Spectral gap of a quantum graph with ten vertices and 17 wires

The wires are AB, AD, CH, DG, FG of length 1; BC, BE, BG, DJ, EI, FI, GH, HI of length 2; AC, AI, CE, CF of length 3. The Hamiltonian is −d²/dx², with ψ continuous and outgoing slopes that add up to zero at each vertex, so λ₁ = 0. Bound the gap λ₂. Does an extra wire raise it or lower it?

Bounds are rounded outwards (lower ones down, upper ones up). Percentages and ratios come from the printed bounds.

Cutting DJ disconnects the graph, so rearrangement compares it only with an interval of the same length 33 (Nicaise): λ₂ ≥ π²/1089 ≥ 0.00906.

From above, take ψ linear on each wire, with A = 2, B = 0, C = −2, D = 5, E = −4, F = 0, G = 2, H = −1, I = −2, J = 11.

wire | ℓ | ∫ψ′² | ∫ψ | ∫ψ²
AB | 1 | 4 | 1 | 4/3
AC | 3 | 16/3 | 0 | 4
AD | 1 | 9 | 7/2 | 13
AI | 3 | 16/3 | 0 | 4
BC | 2 | 2 | −2 | 8/3
BE | 2 | 8 | −4 | 32/3
BG | 2 | 2 | 2 | 8/3
CE | 3 | 4/3 | −9 | 28
CF | 3 | 4/3 | −3 | 4
CH | 1 | 1 | −3/2 | 7/3
DG | 1 | 9 | 7/2 | 13
DJ | 2 | 18 | 16 | 134
EI | 2 | 2 | −6 | 56/3
FG | 1 | 4 | 1 | 4/3
FI | 2 | 2 | −2 | 8/3
GH | 2 | 9/2 | 1 | 2
HI | 2 | 1/2 | −3 | 14/3
all | 33 | 238/3 | −5/2 | 249

With its mean removed, λ₂ ≤ (238/3)/(249 − (−5/2)²/33) = 10472/32843 ≤ 0.3189.

On all such functions, ∫ψ′² − 0.3∫ψ² has the diagonal (1.867, 1.8, 1.3, 2.1, 0.6333, 1.233, 2.4, 1.5, 0.9333, 0.3) and the off-diagonals −1.05 for ℓ = 1, −0.6 for ℓ = 2 and −0.4833 for ℓ = 3. Of its pivots 1.87, 1.21, 0.546, 0.330, −7.68, 1.29, 2.13, 1.68, 1.26, 0.032, one is negative, so these functions' gap exceeds 0.3. The rest of a general ψ vanishes at the vertices, adds its energy without a cross term, and costs at least π²/9. By Cauchy–Schwarz, 1/λ₂ ≤ 1/0.3 + 9/π², so λ₂ ≥ 0.2355. Dividing the wires into equal elements, the same two arguments give:

length | nodes | lower | upper | width/upper | time
1 | 26 | 0.2844 | 0.2929 | 2.9% | 3 ms
1/2 | 59 | 0.2855 | 0.2877 | 0.76% | 5 ms
1/4 | 125 | 0.28587 | 0.28640 | 0.19% | 10 ms
1/8 | 257 | 0.28594 | 0.28608 | 0.049% | 40 ms

On a wire of length ℓ, a solution of energy k² is fixed by its end values, which allows an exact count. The number of levels below k² is Σ⌊kℓ/π⌋ plus the number of negative Gaussian pivots of the vertex matrix with diagonal Σ cot kℓ and off-diagonals −1/sin kℓ.

Here every kℓ is below π, so only the pivots count.

k | pivots, A to J | count
0.53476 | 3.31, 2.17, 0.448, −3.05, 8.93, 2.25, 3.26, 2.95, 2.11, 1.4×10⁻⁵ | 1
0.53477 | 3.31, 2.17, 0.447, −3.05, 8.92, 2.25, 3.26, 2.95, 2.11, −3.5×10⁻⁵ | 2

The count alone gives 0.285968 ≤ λ₂ ≤ 0.285979, and its lower bound is 32 times the first one.

An extra wire adds both a connection and some length. The same count is repeated for four of the 45 pairs of vertices, starting where the trial ψ differs most.

added | ℓ | trial ψ at its vertices | new λ₂ ≥ | new λ₂ ≤ | change of midpoint
EJ | 1 | −4, 11 | 0.38761 | 0.38762 | +36%
EJ | 3 | −4, 11 | 0.26753 | 0.26754 | −6.4%
EJ | 8 | −4, 11 | 0.10070 | 0.10071 | −65%
DH | 1 | 5, −1 | 0.33329 | 0.33330 | +17%
DH | 3 | 5, −1 | 0.28887 | 0.28888 | +1.0%
DH | 8 | 5, −1 | 0.14181 | 0.14182 | −50%
AH | 1 | 2, −1 | 0.29824 | 0.29825 | +4.3%
AH | 3 | 2, −1 | 0.29099 | 0.29100 | +1.8%
AH | 8 | 2, −1 | 0.15294 | 0.15295 | −47%
FG | 1 | 0, 2 | 0.29081 | 0.29082 | +1.7%
FG | 3 | 0, 2 | 0.27926 | 0.27927 | −2.3%
FG | 8 | 0, 2 | 0.13238 | 0.13239 | −54%

Among these, the largest rise is 36%, for EJ of length 1, and the largest fall is 65%, for EJ of length 8.